An electron in a hard sphere with an electric field

In atomic units and without spin, H = ½p² + 10z in the continuum ball r < 1, with ψ = 0 at its wall. Enclose E, the lowest level with L_z = 2. Levels are counted within that sector.

Bounds are rounded outwards (lower ones and floors down, upper ones up). Gaps come from the printed numbers.

Split off U = 10z, which is at least −10 in the ball. The rest separates, and local energies bound its first levels:
level | orbital | at least | with U = −10
1 | 3d | 16.60 | 6.60
2 | 4f | 24.41 | 14.41
3 | 5g | 33.47 | 23.47
4 | 4d | 41.35 | 31.35

Try f = r²(1 − r)Y(2, 2), where Y(ℓ, m) are normalized spherical harmonics with Condon–Shortley signs.
  zY(2, 2) = r[(√7/7)Y(3, 2)], and ⟨r⟩ = 7/10.
With ⟨½p²⟩ = 18, E ≤ 18, and the variance is 136.9. Temple's bound E ≥ ⟨H⟩ − variance/(ρ − ⟨H⟩) needs a floor ρ under level 2 but above ⟨H⟩, and 14.41 is too low.

To raise it, replace U by sU − 10(1 − s), so that every level rises with s. A floor ρ for one level then stays valid at larger s. There, each negative root of (H − ρ)v = μ(H − ρ)²v in a basis gives a floor ρ + 1/μ for one of the levels below (Lehmann). With 105 polynomials, and each s chosen beforehand from their Ritz values:
s | floor used | new floors, from level 1 | seconds, given the matrices
0.75 | 31.35 for level 4 | 13.66, 21.76, 30.92 | 0.005
1 | 30.92 for level 3 | 15.82, 24.14 | 0.009
With ρ = 24.14 as the floor for level 2, the single function f gives E ≥ 18.000 − 136.9/6.14 ≥ −5. Four orthogonal functions, each normalized, do better:
function | row of H | row of H² | coefficient
r²(1 − r)Y(2, 2) | 18.0000, 6.5137, 2.6968, 0 | 460.873, 805.122, 129.783, 54.033 | 30
r²(1 − r)(r − 7/10)Y(2, 2) | 6.5137, 48.1905, 0.9759, 2.3440 | 805.122, 3992.847, 120.768, 310.311 | −7
r³(1 − r)Y(3, 2) | 2.6968, 0.9759, 27.5000, 11.4492 | 129.783, 120.768, 1150.659, 2066.568 | −4
r³(1 − r)(r − 3/4)Y(3, 2) | 0, 2.3440, 11.4492, 67.1667 | 54.033, 310.311, 2066.568, 8596.667 | 1
That mixture has ⟨H⟩ ≈ 15615.756/966 ≈ 16.1654, ⟨H²⟩ ≈ 257271.344/966 ≈ 266.326 and variance 5.01, so 15.53 ≤ E ≤ 16.17.

Lehmann's lower bound is Temple's for the best mixture. Here it and Ritz's upper bound use polynomials in r, x, y and z that vanish at the wall, and Δ ≈ 8.31 is the distance to level 2.
degree | functions | Lehmann from 24.14 | Ritz | gap/Δ | seconds, given the matrices
3 | 1 | −5 | 19 | 2.9 | 0.006
4 | 3 | 15.53 | 16.13 | 0.072 | 0.003
5 | 6 | 15.71 | 15.86 | 0.018 | 0.006
6 | 10 | 15.8248 | 15.8313 | 7.8e-4 | 0.006
7 | 15 | 15.82916 | 15.82967 | 6.1e-5 | 0.005
9 | 28 | 15.8295924 | 15.8295958 | 4.1e-7 | 0.007
The first floor, 14.41, is below E itself.

The best function has ⟨z⟩ ≈ −0.152 (f has 0), and its largest weights are 0.9089 on Y(2, 2), 0.0882 on Y(3, 2), 0.0028 on Y(4, 2), 4.1e-5 on Y(5, 2) and 3.4e-7 on Y(6, 2) (uncertified).

Scaling the applied field:
factor | steps in s | level 2's floor before | after | lower | upper
0.1 | 1 | 23.41 | 24.41 | 16.6007 | 16.6008
0.3 | 1 | 21.41 | 24.39 | 16.5369 | 16.5370
0.7 | 1 | 17.41 | 24.28 | 16.2219 | 16.2220
1 | 2 | 14.41 | 24.14 | 15.8295 | 15.8296
1.3 | 2 | 11.41 | 23.94 | 15.3135 | 15.3136